Zero-range trimers of one atom each of ⁴⁰K, ²³Na and ⁶Li

One atom each of ⁴⁰K, ²³Na and ⁶Li are at rest in the continuum, with orbital angular momentum L = 0. Units are such that ħ²/2m = 3/20, 6/23 and 1. The ⁴⁰K–²³Na, ⁴⁰K–⁶Li and ²³Na–⁶Li pairs have zero-range s-wave forces, which act only while the third particle's wave number q is below Λ = 1. The scattering length is a₁ = −20, −200, −3000, ∞, 1000, 100 or 40 for the first, with a₂ = 30 and a₃ = ∞. Enclose the trimers' energies E = −B.

Bounds and ranges are rounded outwards (lower ends down, upper ends up), with λ and each entry of Schur's maximum rounded up. Percentage excesses come from the printed bounds.

Counting levels. Below the dimer threshold, the number of levels under −B equals the number of eigenvalues above 1 of the Skorniakov–Ter-Martirosian kernel K(q, q′) on 0 < q < Λ (Birman–Schwinger). With k = ħ²/2m, a pair ij and its spectator l have kinetic energy κp² + νq², where κ = kᵢ + kⱼ and ν = kₗ + kᵢkⱼ/κ, and d(q) is the pair's inverse scattering amplitude. Passing a particle k from a pair κ to a pair κ′ contributes w/(π sin φ) times the Legendre function Q₀(z) = artanh(1/z), where sin φ = k/√(κκ′) and w counts the exchanges:
⁴⁰K–²³Na has κ ≈ 0.4109 and ν = 23/21, so d₁(q) = √(2.666q² + (460/189)B) − 1/a₁;
⁴⁰K–⁶Li has κ = 23/20 and ν = 9/23, so d₂(q) = √(0.3403q² + (20/23)B) − 1/a₂;
²³Na–⁶Li has κ = 29/23 and ν ≈ 0.3569, so d₃(q) = √(0.2831q² + (23/29)B) − 1/a₃;
w = 1 and sin φ ≈ 0.2182 give K₁₂ ≈ 1.459 Q₀[((23/20)q² + 0.4109q′² + B)/((3/10)qq′)]/√(d₁(q) d₂(q′));
w = 1 and sin φ ≈ 0.3624 give K₁₃ ≈ 0.8782 Q₀[((29/23)q² + 0.4109q′² + B)/((12/23)qq′)]/√(d₁(q) d₃(q′));
w = 1 and sin φ ≈ 0.8305 give K₂₃ ≈ 0.3833 Q₀[((29/23)q² + (23/20)q′² + B)/(2qq′)]/√(d₂(q) d₃(q′)).
K is symmetric, and its other blocks vanish. These decimals are rounded, and everything is calculated from the unrounded κ, ν and sin φ.

Scale invariance. At B = 1/a = 0 and without the cut-off, each block multiplies q^(is − 1/2) by 2w sinh(φs)/[s sin 2φ cosh(πs/2)], with q measured in units of √κ. At s = 0 these form the matrix [0, 1.0330, 1.0980; 1.0330, 0, 2.1181; 1.0980, 2.1181, 0], whose top eigenvalue is at most λ = 2.901. It falls to 1 at s₀ ∈ [1.19558, 1.19559], so when every a is infinite there is an Efimov tower, with energy ratios tending to exp(2π/s₀) ≈ 191.6. Since Q₀ is positive and falls as B grows, Schur's test rules out levels below −B if d(q) ≥ λq√(ν/κ) for all q < Λ. Take a₁ = −20, where the threshold is at B ≈ 0.001278. The worst q is Λ, so B ≤ max of κ(λΛ√(ν/κ) + 1/a)² − νΛ², that is of 7.93, 3.04 and 2.65.

Sharper tests. A trace of K² or K⁴ below 1 also excludes levels. For two-sided bounds, K is interpolated at n Gauss points on each of about 7 panels (more at shallower depths). Analyticity bounds the error in the Hilbert–Schmidt norm by a δ ∝ 3⁻ⁿ, and no eigenvalue moves by more. For the lowest level:
test | B ≥ | B ≤ | its excess over the best lower bound | time
Schur's test | – | 7.93 | 16122% | <0.01 s
tr K² < 1 | – | 0.0972 | 99% | 0.2 s
tr K⁴ < 1 | – | 0.0606 | 24% | 0.2 s
n = 7, δ ≈ 0.087 | 0.024 | 0.069 | 41% | 0.3 s
n = 10, δ ≈ 0.0032 | 0.0482 | 0.0496 | 1.5% | 0.2 s
n = 14, δ ≈ 4.0×10⁻⁵ | 0.048876 | 0.048892 | 0.017% | 0.3 s
n = 19, δ ≈ 1.6×10⁻⁷ | 0.04888374 | 0.04888389 | 0.00031% | 0.4 s
At that level K's largest eigenvalues in size are about 1.000, −0.760, −0.244, 0.179 and −0.151; all but the 1 are slack in the traces. The leading eigenvector is 20% ⁴⁰K–²³Na, 40% ⁴⁰K–⁶Li and 40% ²³Na–⁶Li. As the depth below threshold shrinks, the three highest eigenvalues rise (uncertified; the trace runs over all, unrounded):
depth | first | second | third | tr K²
5 | 0.0258 | 0.00010 | 8.3×10⁻⁷ | 0.001090
0.5 | 0.2941 | 0.0153 | 0.00133 | 0.1411
0.05 | 0.9844 | 0.1733 | 0.0387 | 1.642
0.005 | 1.616 | 0.5072 | 0.1669 | 4.826
0.0005 | 2.011 | 0.8217 | 0.3205 | 8.218
5×10⁻⁶ | 2.267 | 1.038 | 0.4283 | 11.18
5×10⁻⁸ | 2.299 | 1.063 | 0.4400 | 11.58

The spectrum, with n = 19 (14 for the last column) and up to five levels. Depths are measured from the threshold.
a₁ | threshold B | depths of the levels | any other is shallower than
−20 | 0.001278 | [0.04760, 0.04761]; [2.937×10⁻⁵, 2.938×10⁻⁵] | 1×10⁻⁷
−200 | 0.001278 | [0.04947, 0.04948]; [5.367×10⁻⁵, 5.368×10⁻⁵] | 1×10⁻⁷
−3000 | 0.001278 | [0.04968, 0.04969]; [5.783×10⁻⁵, 5.785×10⁻⁵] | 1×10⁻⁷
∞ | 0.001278 | [0.04969, 0.04970]; [5.815×10⁻⁵, 5.817×10⁻⁵] | 1×10⁻⁷
1000 | 0.001278 | [0.04973, 0.04974]; [5.912×10⁻⁵, 5.914×10⁻⁵] | 1×10⁻⁷
100 | 0.001278 | [0.05014, 0.05015]; [6.916×10⁻⁵, 6.917×10⁻⁵] | 1×10⁻⁷
40 | 0.001278 | [0.05084, 0.05085]; [9.368×10⁻⁵, 9.370×10⁻⁵] | 1×10⁻⁷